Sturmian bounds for H₇⁶⁺ as a piece of the face-centred cubic lattice

Nuclei 1–7, each of charge 1, are fixed at (0,0,1), (0,1,0), (0,2,1), (1,0,0), (1,2,0), (2,1,0) and (2,2,1), in units of 2/√2. An electron in ℝ³, at distances r₁, …, r₇ from them, has H = −½Δ − 1/r₁ − … − 1/r₇ in atomic units. We enclose its ground energy E.

Bounds are rounded outwards (lower ones down, upper ones up), and the ratios Mv/v up for E's lower bound and down for its upper one. Gaps and percentages of −E come from the printed bounds.

The point group Cs makes the sites within {1,7}, {2,5} and {4,6} equivalent. The table gives the distances Rᵢⱼ, the potential of the other charges Zⱼ, and ⟨H⟩ (rounded up) in each nucleus's own 1s orbital. Distances, overlaps and matrices are shown rounded, but used unrounded.
site | to 1 | to 2 | to 3 | to 4 | to 5 | to 6 | to 7 | Σ Zⱼ/Rᵢⱼ | 1s energy
1 | 0 | 2 | 2.83 | 2 | 3.46 | 3.46 | 4 | 2.18 | −2.61
2 | 2 | 0 | 2 | 2 | 2 | 2.83 | 3.46 | 2.64 | −3.02
3 | 2.83 | 2 | 0 | 3.46 | 2 | 3.46 | 2.83 | 2.28 | −2.71
4 | 2 | 2 | 3.46 | 0 | 2.83 | 2 | 3.46 | 2.43 | −2.84
Site 2 gives E ≤ −3.02, and merging all 7 units of charge gives E ≥ −24.5.

In the inner product of −½Δ + k²/2, k/rᵢ = Σₙ Pᵢₙ/n, where Pᵢₙ projects on the n² Sturmians of shell n about site i (hydrogen orbitals, all with exponent k). So H ≥ −k²/2 exactly when K = Σ ZᵢPᵢₙ/n is at most k (Birman–Schwinger). Past shell N, replacing 1/n by 1/(N+1) raises K and gives a lower bound on E, while replacing it by 0 gives an upper bound. As Σₙ Pᵢₙ = 1, either leaves a finite matrix.

For N = 1, K ≤ 3.5 + ½Σ ZᵢPᵢ₁, and that sum's nonzero eigenvalues are those of Mᵢⱼ = S(Rᵢⱼ)Zⱼ, with the overlap S(R) = (1+kR)e^(−kR). For a positive v, the top one lies between the least and greatest (Mv)ᵢ/vᵢ (Collatz–Wielandt). At k = 4.1, S(2) = 0.0025 and the rest are under 0.0005. With v = 1 the greatest ratio is 1.011. So K ≤ 3.5 + 1.011/2 ≤ 4.1, and E ≥ −8.405.
For the upper bound, K ≥ Σ ZᵢPᵢ₁. At k = 1.6, S(2) = 0.171, S(2.83) = 0.060, S(3.46) = 0.026 and S(4) = 0.012. Here are M, with its columns summed over equivalent sites, and a v:
M | 1,7 | 2,5 | 3 | 4,6 | v | Mv/v
1 | 1.012 | 0.197 | 0.060 | 0.197 | 4 | 1.613
2 | 0.197 | 1.171 | 0.171 | 0.231 | 6 | 1.609
3 | 0.120 | 0.342 | 1 | 0.051 | 4 | 1.697
4 | 0.197 | 0.231 | 0.026 | 1.171 | 5 | 1.626
So K reaches 1.609 ≥ 1.6, and E ≤ −1.28.

More shells, with k tuned, give these bounds in interval arithmetic. Only functions invariant under Cs are needed, as the ground state is positive.
N | functions | tail 7/(N+1) | lower | upper | gap/(−E) | time
1 | 4 | 7/2 | −8.02 | −1.29 | 196% | 70 ms
2 | 19 | 7/3 | −4.65 | −2.02 | 76% | 60 ms
3 | 52 | 7/4 | −3.71 | −2.71 | 29% | 50 ms
4 | 110 | 7/5 | −3.52 | −3.17 | 10% | 70 ms
6 | 329 | 1 | −3.462 | −3.415 | 1.4% | 0.3 s
8 | 732 | 7/9 | −3.453 | −3.434 | 0.55% | 1.3 s
11 | 1804 | 7/12 | −3.4481 | −3.4411 | 0.20% | 6.4 s
From N = 6 to 11 the gap falls like N^−3.1. The upper bound passes site 2's −3.02 by N = 4. An uncertified Ritz calculation in 337 Gaussians gives −3.4456.

A cut only misprices the weight beyond it. Here, uncertified, are the N = 11 trial state's weights ⟨Pᵢₙ⟩ in percent, the Gaussians' ⟨1/rᵢ⟩ = −∂E/∂Zᵢ, and the same derivative of the N = 2 lower bound.
site | n=1 | 2 | 3 | 4 | 5 | 6 | n>6 | ⟨1/rᵢ⟩ | at N=2
1 | 2.8 | 9.6 | 23.1 | 30.4 | 20.6 | 8.2 | 5.3 | 0.447 | 1.07
2 | 19.0 | 29.4 | 28.7 | 16.0 | 4.5 | 1.0 | 1.4 | 0.750 | 1.39
3 | 5.4 | 15.5 | 30.2 | 30.2 | 12.9 | 2.9 | 2.9 | 0.527 | 1.13
4 | 7.9 | 18.2 | 29.2 | 27.0 | 12.4 | 2.9 | 2.4 | 0.567 | 1.20
So ⟨−½Δ⟩ ≈ −3.446 + 2×0.447 + 2×0.750 + 0.527 + 2×0.567 ≈ 0.61. Cutting only some sites from 8 shells to 2 drops the lower bound from −3.453 to −3.742 for {1,7} (8.4% of −E), −3.672 for {4,6} (6.4%), −3.557 for {3} (3.0%) and −3.556 for {2,5} (3.0%).

Taking one nucleus away, with the others fixed, releases its repulsion less the rise in E:
removed | N | new E | repulsion lost | net energy released
1 | 9 | [−3.054, −3.043] | [2.1809, 2.1810] | [1.775, 1.794]
2 | 7 | [−2.878, −2.851] | [2.6422, 2.6423] | [2.045, 2.080]
3 | 12 | [−2.9912, −2.9862] | [2.2844, 2.2845] | [1.822, 1.835]
4 | 7 | [−2.981, −2.956] | [2.4309, 2.4310] | [1.938, 1.971]
Losing nucleus 2 provably releases most among these.